Branching on symmetry in a 2-RDM bound: 10 electrons in 8 orbitals of the molecule CN(O)C=O with its N–O3 bond stretched to 2.30 Å

The molecule C₂H₅NO₂ (SMILES CN(O)C=O, with its heavy atoms numbered from the left), with its N–O3 bond stretched from 1.40 to 2.30 Å. Its heavy atoms lie in the xy plane. Bond lengths in Å: N–C4 1.33; C4–O5 1.22. We keep 10 electrons in 8 localized RHF/6-31G* orbitals, and freeze the other 30. Filled in the mean field: 1 = σ(N–C4), 2 = σ(N–O3), 3 = πz(C4–O5), 4 = pz(N), 5 = p(O5). Empty: 6 = πz*(N–C4–O5), 7 = σ*(N–O3), 8 = σ*(N–C4).

H = Σ h_pq E_pq + ½ Σ (pq|rs)(E_pq E_rs − δ_qr E_ps), where E_pq = a_p†a_q + b_p†b_q, and a and b annihilate up and down electrons. Our bounds are for this finite model, defined by these rounded integrals, with h_pq = h_qp, (pq|rs) = (qp|rs) = (rs|pq) and all others zero. Repulsion integrals under 15 were replaced by their mean field. All energies are in millihartree.
h11 = −5018, h22 = −3291, h33 = −3952, h44 = −4037, h55 = −3937, h66 = −3630, h77 = −3261, h88 = −3667, h12 = 7, h15 = −47, h17 = −40, h18 = −191, h25 = −2, h27 = −782, h28 = −109, h34 = −77, h36 = −56, h46 = −86, h57 = −18, h58 = 33, h78 = 14
(11|11) = 812, (11|22) = 393, (11|33) = 337, (11|44) = 595, (11|55) = 309, (11|66) = 469, (11|77) = 434, (11|88) = 701, (22|22) = 478, (22|33) = 213, (22|44) = 389, (22|55) = 211, (22|66) = 265, (22|77) = 498, (22|88) = 354, (33|33) = 621, (33|44) = 274, (33|55) = 604, (33|66) = 485, (33|77) = 214, (33|88) = 383, (44|44) = 610, (44|55) = 254, (44|66) = 388, (44|77) = 431, (44|88) = 530, (55|55) = 733, (55|66) = 444, (55|77) = 211, (55|88) = 357, (66|66) = 525, (66|77) = 279, (66|88) = 504, (77|77) = 546, (77|88) = 391, (88|88) = 681
(12|12) = 34, (14|14) = 77, (16|16) = 18, (17|17) = 33, (18|18) = 152, (24|24) = 15, (27|27) = 215, (28|28) = 18, (35|35) = 29, (36|36) = 127, (46|46) = 72, (47|47) = 18, (48|48) = 28, (58|58) = 28, (68|68) = 34, (78|78) = 23
(11|12) = −35, (11|18) = 71, (11|27) = 177, (11|28) = 27, (11|34) = 20, (11|36) = −80, (11|46) = 43, (11|58) = −54, (11|78) = −22, (22|12) = 27, (22|17) = 20, (22|18) = 63, (22|36) = −24, (22|46) = 58, (22|58) = −20, (33|18) = −54, (33|27) = 37, (33|28) = 21, (33|36) = 109, (33|46) = −68, (33|58) = 45, (44|15) = −17, (44|18) = 106, (44|27) = 170, (44|36) = −56, (44|46) = 101, (44|58) = −37, (44|78) = −30, (55|18) = −42, (55|27) = 30, (55|28) = 16, (55|34) = −23, (55|36) = 141, (55|46) = −57, (55|57) = 18, (55|58) = 78, (66|12) = −26, (66|18) = −53, (66|27) = 82, (66|28) = 29, (66|34) = 16, (66|36) = −23, (66|46) = −48, (77|12) = 24, (77|17) = 18, (77|18) = 90, (77|28) = −18, (77|36) = −27, (77|46) = 75, (77|58) = −24, (88|12) = −37, (88|27) = 150, (88|28) = 29, (88|34) = 22, (88|36) = −77, (88|58) = −45, (88|78) = −20
(12|17) = 31, (12|18) = 19, (12|46) = 15, (12|78) = 18, (14|48) = 26, (14|68) = 36, (15|18) = −21, (16|48) = 18, (17|78) = 21, (18|27) = 57, (18|28) = −23, (18|34) = −18, (18|36) = 17, (18|46) = 78, (18|78) = −15, (24|47) = 16, (27|36) = −20, (27|46) = 44, (27|58) = −16, (27|78) = −25, (28|46) = −15, (34|36) = −31, (35|56) = 15, (36|58) = 46

We want a narrow window on the energy E of the lowest singlet. Does symmetry help more than further positivity conditions? The variational 2-RDM (two-electron reduced density matrix) lower bound, or bootstrap, is a semidefinite program. Its unknowns are the one- and two-body moments (expectation values), and it minimizes ⟨H⟩ under conditions that the true state meets. The moments that it finds, the minimizer, need not be those of any state. They can be taken real, and averaged over spin rotations and the changes of orbitals' signs that leave H unchanged. We start with the sum rules ⟨N⟩ = 10, ⟨E_pq N⟩ = 10⟨E_pq⟩ and ⟨S²⟩ = 0, and with ⟨O†O⟩ ≥ 0 for every O that removes two electrons (the P condition), adds two (Q) or moves one (G). Our plan from the start is to branch on a symmetry. In the first step we compare that with some cheap conditions, and then we set a target for the gap. At each later step we try further conditions, going on to larger ones, up to a limit, if none gains much. We shortlist them by their results, and from that list keep the cheapest that meets the target, or else the cheapest that gains at least three quarters as much as the best.

For orbital 1, say, α1 = a1†a1, β1 = b1†b1, α1′ = 1 − α1, n1 = E11, m1 = 2 − n1, S1 is its spin, and z1, s1 and d1 project on zero, single and double occupation. A configuration lists the number of electrons in each orbital. The upper bound comes from a trial state, here the lowest singlet eigenvector, at −23349.484. Its main configurations, with their weights rounded down, are 22222000 83.3%, 20222020 12.4%, 22022200 1.3%, 12212101 0.39%, 22202200 0.32%, 02222002 0.24%. Numbers are computed in floating point unless they are called proved. Proved bounds are rounded outwards. Unproved energies and gains can be off by 1 in their last digit, as we round them so that they add up. Working uses the printed numbers, an expectation value given without working uses the unrounded moments, and a 0 may be a small number rounded.

Step 1. P, Q and G give −23363.887, which leaves a gap of 14.403. We show a few of the moments, rounded, in units of 10⁻⁴. We mostly pick ones that differ a lot from the trial state's, or that a test below depends on.
moment | meaning | trial state | minimizer
m4 | holes in pz(N) | 190 | 590
m3n6 | holes in πz(C4–O5) times electrons in πz*(N–C4–O5) | 712 | 947
m4n6 | holes in pz(N) times electrons in πz*(N–C4–O5) | 269 | 756
m4n7 | holes in pz(N) times electrons in σ*(N–O3) | 93 | 805
n6n7 | electrons in πz*(N–C4–O5) times electrons in σ*(N–O3) | 180 | 923
E64 | an electron from pz(N) to πz*(N–C4–O5) | −531 | −725
E72 | an electron from σ(N–O3) to σ*(N–O3) | −37 | 98
Against the trial state, the minimizer changes the terms of H that move no electrons by +20.07. Among the others, it saves most on moving an electron from σ(N–O3) to σ*(N–O3) (−5.00), then an electron from pz(N) to πz*(N–C4–O5) (−4.56), then a pair from σ(N–C4) to σ*(N–C4) (−4.39).
With K = n6 + n7 + n8 electrons excited, ⟨K(K − 1)⟩/⟨K⟩ would be 1 for double excitations alone. It is 1.12 in the trial state and 1.53 in the minimizer, whose excitations come in larger bunches.

To find the numbered tests, we scan thousands of simple inequalities at the minimizer, and pick a few that it breaks, favouring short ones with a large estimated gain. For contrast, we sometimes add one that it meets.

(1) An odd number of electrons in πz(C4–O5), pz(N) and πz*(N–C4–O5) leaves a net spin. With Y = m3 + m4 − n6 − 1 and T = S3 + S4 + S6, Y + 2Tz is odd, so its square is at least 1, and averaging over rotations gives 3Y² + 4T² ≥ 3.
⟨Y²⟩ = ⟨1 − m3 − m4 + 3 n6 + 2 z3 + 2 z4 + 2 d6 + 2 m3m4 − 2 m3n6 − 2 m4n6⟩ = 10000 − 534 − 590 + 3(701) + 2(193) + 2(123) + 2(278) + 2(393) − 2(947) − 2(756) = 9547
⟨T²⟩ = ⟨¾ s3 + ¾ s4 + ¾ s6 + 2 S3·S4 + 2 S3·S6 + 2 S4·S6⟩ = ¾(148) + ¾(343) + ¾(146) + 2(14) + 2(−36) + 2(−108) ≈ 218
⟨3Y² + 4T² − 3⟩ = 3(9547) + 4(218) − 30000 = −487, which is impossible. The trial state gives 53.

Erdahl's T2 condition is ⟨O†O + OO†⟩ ≥ 0 for any sum O of products of a creator followed by two annihilators. The three-body terms cancel. T2′ extends T2 by letting each of its two squares add its own single annihilators, on any of the same orbitals, to O. Braces limit O to some orbitals. We can ask that a few orbitals have a positive reduced density matrix, with only the electron numbers and spins that the other orbitals can complete. Its higher moments are new unknowns, shared with any other condition on those orbitals.
A condition's cost is its number of Lagrange multipliers: one for an equation or inequality, and r(r + 1)/2 for each spin block with r rows, which makes 6304 for P, Q and G. Its least eigenvalue is that of its matrix at the current minimizer, in the moments' units, with a row for each distinct product of operators. Its gain is the rise in the bound when we add it and solve again. A density matrix has a row for each allowed state. Higher moments are chosen to make the least eigenvalue as large as possible, even where kept conditions share them.
To search for good orbitals for a type of condition, we estimate the gains of many choices, solve with up to three of the most promising, and list the best. Other candidates may just take the orbitals of a numbered test. In all we solve with 4 conditions, and list 2.
condition | cost | least eigenvalue | gain
density matrix of {3,4,6} | 105 | −7.6 | 1.641
T2′ on {3,4,6} | 606 | −102 | 0.979

Now consider symmetry. Every term of H changes the number of electrons in {3,4,6} by an even amount, so an eigenstate can be taken to have a definite parity there, which is that of the number of singly occupied orbitals.
{3,4,6} is even in the trial state, which requires four inequalities. The minimizer does worst on s3 − s4 + s6 ≥ 0, with ⟨s3 − s4 + s6⟩ = 148 − 343 + 146 = −49, which shows that it mixes in the other parity.

We can add the density matrix of such a set with both parities, or branch: solve once with only its even states and once with only its odd ones, and take the lower of the two bounds.
orbitals | both parities | even | odd | gain
{3,4,6} | −23362.246 | −23361.655 | −23285.164 | 2.232
As planned, we branch on {3,4,6}, which gains more than the best of the conditions above, though we put a low cap on their cost. The density matrix with both parities already gives 1.641 of that gain. Adding all of T1 instead, as defined below, would gain 5.377 at a cost of 15792. The odd branch is already above the trial state, so only the even one needs more work, and its gap is 12.171. We set a target of 1.5. From now on, a density matrix keeps only the states that can occur in that branch.

Step 2.
moment | meaning | trial state | minimizer
m1n8 | holes in σ(N–C4) times electrons in σ*(N–C4) | 189 | 297
n6n7 | electrons in πz*(N–C4–O5) times electrons in σ*(N–O3) | 180 | 700
S1·S6 | spin correlation of σ(N–C4) and πz*(N–C4–O5) | 10 | 28
S5·S7 | spin correlation of p(O5) and σ*(N–O3) | 0 | −102
E81² | a pair from σ(N–C4) to σ*(N–C4) | −1078 | −1357
⟨K(K − 1)⟩/⟨K⟩ is 1.44, against 1.12 in the trial state.

T1 is like T2, but for products of three annihilators. The negative eigenvalues of the whole T1 matrix, over spin orbitals, add up to −1625 in those units, with most weight on products of the orbitals 168 (10%), 277 (6%), 148 (6%) and 178 (6%). Those of T2 add up to −11650, led by 4†56 (2%), 6†27 (2%), 3†18 (2%) and 7†36 (2%).

(2) An orbital that is empty or doubly occupied acts as a spin ½ (Anderson's pseudospin), which adding a pair flips. W = ¼[(n1 − 1)(n5 − 1) + (E15² + E51²)] is a product of the pseudospins of σ(N–C4) and p(O5). It is ¼ or −¾ if neither is singly occupied, and otherwise 0. So W ≤ ¼(1 − s5).
⟨¼(1 − s5) − W⟩ = ⟨¼ m1 + ½ z5 − ¼ m1m5 − ½ E51²⟩ = ¼(188) + ½(7) − ¼(90) − ½(22) = 17, so it holds. The trial state gives 28.2.

(3) This tests the amplitude for moving two electrons from πz(C4–O5) and p(O5) to πz*(N–C4–O5) and σ*(N–C4) with the T2 operators u = a3†a1a8, v = a4†a1a8 and w = a6†a1a5, writing (u,v) for ⟨u†v + vu†⟩.
(u,u) = ⟨α1α3′α8 + α1′α3α8′⟩ = ⟨½ m1 − ¼ m1m3 − ¼ m1n8 + ¼ m3n8 − ⅓ S1·S3 + ⅓ S1·S8 − ⅓ S3·S8⟩ = ½(188) − ¼(115) − ¼(297) + ¼(78) − ⅓(2) + ⅓(−43) − ⅓(2) ≈ −5.2, which is already impossible
(v,v) = ⟨α1α4′α8 + α1′α4α8′⟩ = ⟨½ m1 − ¼ m1m4 − ¼ m1n8 + ¼ m4n8 − ⅓ S1·S4 + ⅓ S1·S8 − ⅓ S4·S8⟩ = ½(188) − ¼(110) − ¼(297) + ¼(152) − ⅓(−32) + ⅓(−43) − ⅓(24) ≈ 18.6
(w,w) = ⟨α1α5α6′ + α1′α5′α6⟩ = ⟨1 − ½ m1 − ½ m5 − ½ n6 + ¼ m1m5 + ¼ m1n6 + ¼ m5n6 + ⅓ S1·S5 − ⅓ S1·S6 − ⅓ S5·S6⟩ = 10000 − ½(188) − ½(176) − ½(727) + ¼(90) + ¼(185) + ¼(267) + ⅓(16) − ⅓(28) − ⅓(−5) ≈ 9588
(u,v) = ⟨a4†a3α1′ − a4†a3α8⟩ = ⟨⅙ E43m1 − ⅙ E43n8 + ⅙ E41E13 + ⅙ E83E48⟩ = ⅙(27) − ⅙(−25) + ⅙(30) + ⅙(−1) = 13.5
(u,w) = ⟨−a6†a8†a5a3⟩ = ⟨−⅙ E63E85 + ⅙ E83E65⟩ = −⅙(−1366) + ⅙(723) ≈ 348
(v,w) = ⟨−a6†a8†a5a4⟩ = ⟨−⅙ E64E85 + ⅙ E84E65⟩ = −⅙(48) + ⅙(−91) ≈ −23.2
For O = 20u − 7v − w, (O,O) = 400(−5.2) + 49(18.6) + 9588 − 280(13.5) − 40(348) + 14(−23.2) ≈ −9605, which is impossible. The trial state gives 5159. Mixing in 9605/14764 ≈ 65% of the trial state would repair it, so alone it can close at most that much of the gap.

(4) The spin of πz*(N–C4–O5) can couple to σ(N–C4) only while that holds one electron, and S1·S6 is −¾ in a singlet and ¼ in a triplet. So S1·S6 ≤ ¼ s1.
⟨¼ s1 − S1·S6⟩ = ¼(64) − 28 = −12, which is impossible. The trial state gives 7.6. So alone it can close at most 12/19.6 ≈ 61% of the gap.

Three sets in braces give the orbitals for each of O's three factors. Doublet or quartet limits O to that spin.
We solve with 33 conditions, and list 12. From a long list like this one we also drop some at random, but never the best of all.
condition | cost | least eigenvalue | gain
(3) alone | 1 | – | 0.186
(4) alone | 1 | – | 0.028
density matrix of {1,6} | 15 | −5.8 | 0.028
(2) for every choice of orbitals | 56 | – | 0.000
quartet T2 on {1,2,7,8} | 300 | −23 | 0.474
T2′ on {3,4,6} | 606 | 1.9 | 0.000
T1 on {1,2}{3,4,6}{5,7,8} | 837 | −31 | 0.497
density matrix of {1,2,7,8} | 902 | −1.2 | 1.652
T2 on {1,3,4,6}†{1,5,8}{4,5,8} | 1896 | −40 | 0.981
T2′ on {1,2,4,7,8} | 10455 | −63 | 2.247
quartet T2 on {1,3,4,5,6,7,8} | 10878 | −44 | 2.857
T2′ on {2,4,7,8}†{1,2,7,8}{1,4,6,7,8} | 10912 | −69 | 2.300
We keep T2′ on {1,2,4,7,8}, and the gap falls to 9.924.

Step 3.
moment | meaning | trial state | minimizer
m1m3 | holes in σ(N–C4) times holes in πz(C4–O5) | 5 | 118
m1n8 | holes in σ(N–C4) times electrons in σ*(N–C4) | 189 | 256
m4n7 | holes in pz(N) times electrons in σ*(N–O3) | 93 | 476
n6n7 | electrons in πz*(N–C4–O5) times electrons in σ*(N–O3) | 180 | 608
E63E85 | electrons from πz(C4–O5) to πz*(N–C4–O5) and from p(O5) to σ*(N–C4) | −1017 | −1338
⟨K(K − 1)⟩/⟨K⟩ is 1.39, against 1.12 in the trial state.

The negative eigenvalues of T1 add up to −1142, led by 168 (9%), 566 (7%), 466 (6%) and 178 (5%). Those of T2 add up to −9764, led by 4†56 (3%), 6†27 (2%), 3†18 (2%) and 3†16 (2%).

(5) This tests the amplitude for moving an electron from πz(C4–O5) to pz(N) with the T2 operators u = a3†a1a8, v = a4†a1a8 and w = a3†a5a8.
(u,u) = ⟨α1α3′α8 + α1′α3α8′⟩ = ⟨½ m1 − ¼ m1m3 − ¼ m1n8 + ¼ m3n8 − ⅓ S1·S3 + ⅓ S1·S8 − ⅓ S3·S8⟩ = −2, which is already impossible
(v,v) = ⟨α1α4′α8 + α1′α4α8′⟩ = ⟨½ m1 − ¼ m1m4 − ¼ m1n8 + ¼ m4n8 − ⅓ S1·S4 + ⅓ S1·S8 − ⅓ S4·S8⟩ = 19
(w,w) = ⟨α3′α5α8 + α3α5′α8′⟩ = ⟨½ m5 − ¼ m3m5 + ¼ m3n8 − ¼ m5n8 − ⅓ S3·S5 − ⅓ S3·S8 + ⅓ S5·S8⟩ = 52
(u,v) = ⟨a4†a3α1′ − a4†a3α8⟩ = ⟨⅙ E43m1 − ⅙ E43n8 + ⅙ E41E13 + ⅙ E83E48⟩ = 16
(u,w) = ⟨−a5†a1 + a5†a1α3′ + a5†a1α8⟩ = ⟨−½ E51 + ⅙ E51m3 + ⅙ E51n8 + ⅙ E53E31 − ⅙ E81E58⟩ = −8
(v,w) = ⟨a4†a5†a3a1⟩ = ⟨⅙ E41E53 − ⅙ E51E43⟩ = 21
For O = 3u − 2v + w, (O,O) = 9(−2) + 4(19) + 52 − 12(16) + 6(−8) − 4(21) = −214, which is impossible. The trial state gives 165.

A triangle inequality says that the probabilities of an occupation pattern on three spin orbitals and of its opposite have a nonnegative sum.
We solve with 10 conditions, and list 8.
condition | cost | least eigenvalue | gain
(5) with any coefficients | 6 | −15 | 0.091
all triangle inequalities | 1120 | −2.2 | 0.002
T2 on {1,4,5,8} | 2380 | −22 | 0.153
T1 on {1,3,4,5,6,7,8} | 6958 | −44 | 1.053
T1 on {1,3,4,6}{2,5,7,8}{2,3,4,6,7,8} | 8436 | −36 | 1.346
all of T1 | 15792 | −79 | 2.351
T2′ on {1,3,4,5,6,8} | 30201 | −86 | 3.576
T2 on {1,2,3,4,5,6,7}†{2,3,4,5,6}{2,3,4,6,7} | 34006 | −103 | 1.934
We keep T2′ on {1,3,4,5,6,8}, and the gap falls to 6.348.

Step 4.
moment | meaning | trial state | minimizer
m4n7 | holes in pz(N) times electrons in σ*(N–O3) | 93 | 305
n6n7 | electrons in πz*(N–C4–O5) times electrons in σ*(N–O3) | 180 | 419
S5·S7 | spin correlation of p(O5) and σ*(N–O3) | 0 | −58
E72 | an electron from σ(N–O3) to σ*(N–O3) | −37 | −32
E72E64 | electrons from σ(N–O3) to σ*(N–O3) and from pz(N) to πz*(N–C4–O5) | −853 | −1240
Against the trial state, the minimizer changes the terms of H that move no electrons by +11.51. Among the others, it saves most on moving two electrons from σ(N–O3) and pz(N) to πz*(N–C4–O5) and σ*(N–O3) (−3.40), then an electron from σ(N–O3) to σ*(N–O3) (−2.60), then an electron from pz(N) to πz*(N–C4–O5) (−2.08).

The negative eigenvalues of T1 add up to −568, led by 168 (7%), 267 (7%), 466 (7%) and 277 (7%). Those of T2 add up to −4167, led by 2†27 (4%), 7†27 (3%), 6†27 (3%) and 2†26 (3%).

We solve with 6 conditions, and list 5.
condition | cost | least eigenvalue | gain
density matrix of {2,4,6,7} | 868 | −1.2 | 0.705
T2 on {2,4,5,6,7}†{2,4,7}{2,5,6,7,8} | 10345 | −50 | 0.523
all of T1 | 15792 | −54 | 0.760
quartet T2 | 25200 | −51 | 1.398
T2 on {1,2,3,4,5,6,7,8}†{2,5,7,8}{1,2,3,4,6,7} | 76324 | −80 | 2.635
We keep T2 on {1,2,3,4,5,6,7,8}†{2,5,7,8}{1,2,3,4,6,7}, and the gap falls to 3.713.

Step 5.
moment | meaning | trial state | minimizer
m4 | holes in pz(N) | 190 | 271
m5 | holes in p(O5) | 38 | 99
S5·S7 | spin correlation of p(O5) and σ*(N–O3) | 0 | −35
E72 | an electron from σ(N–O3) to σ*(N–O3) | −37 | −17
E72E64 | electrons from σ(N–O3) to σ*(N–O3) and from pz(N) to πz*(N–C4–O5) | −853 | −1006

The negative eigenvalues of T1 add up to −190, led by 277 (18%), 168 (13%), 466 (12%) and 368 (8%). Those of T2 add up to −680, led by 3†36 (3%), 1†18 (3%), 4†18 (3%) and 8†68 (3%).

We solve with 5 conditions, and list 4.
condition | cost | least eigenvalue | gain
density matrix of {3,4,6,7} | 259 | −0.49 | 0.065
quartet T1 | 1596 | −2.8 | 0.045
quartet T2 | 25200 | −5.9 | 0.282
T2 on {1,2,4,5,6,7,8} | 69874 | −14 | 0.725
We keep T2 on {1,2,4,5,6,7,8}, and the gap falls to 2.988.

In one more step we solve with 6 conditions, but the one that we would keep narrows the gap by only 6%. We stop without it.

The bound falls short of the target. Without branching, the same additions and the density matrix of {3,4,6} with both parities would leave 3.139. For comparison, the even branch would leave 8.028 with all of T1 at a cost of 15792, or 0.457 with all of T2′ at a cost of 164856.

For the conditions that we kept, the Lagrange multipliers write H as a constant plus terms with nonnegative expectation values (a sum-of-squares certificate, too long to print). Rounding them and the trial state, checking in exact arithmetic and rounding the result outwards proves that the odd branch is at least −23285.164, and that −23352.473 ≤ E ≤ −23349.483.
Evaluating the certificate in the trial state shows where the remaining gap is, rounded so as to add up: 0.064 in P, 0.150 in Q, 0.631 in G, 0.051 in the density matrix of {3,4,6}, 0.494 in T2′ on {1,3,4,5,6,8}, 0.640 in T2 on {1,2,3,4,5,6,7,8}†{2,5,7,8}{1,2,3,4,6,7} and 0.958 in T2 on {1,2,4,5,6,7,8}. The other condition has under 0.001.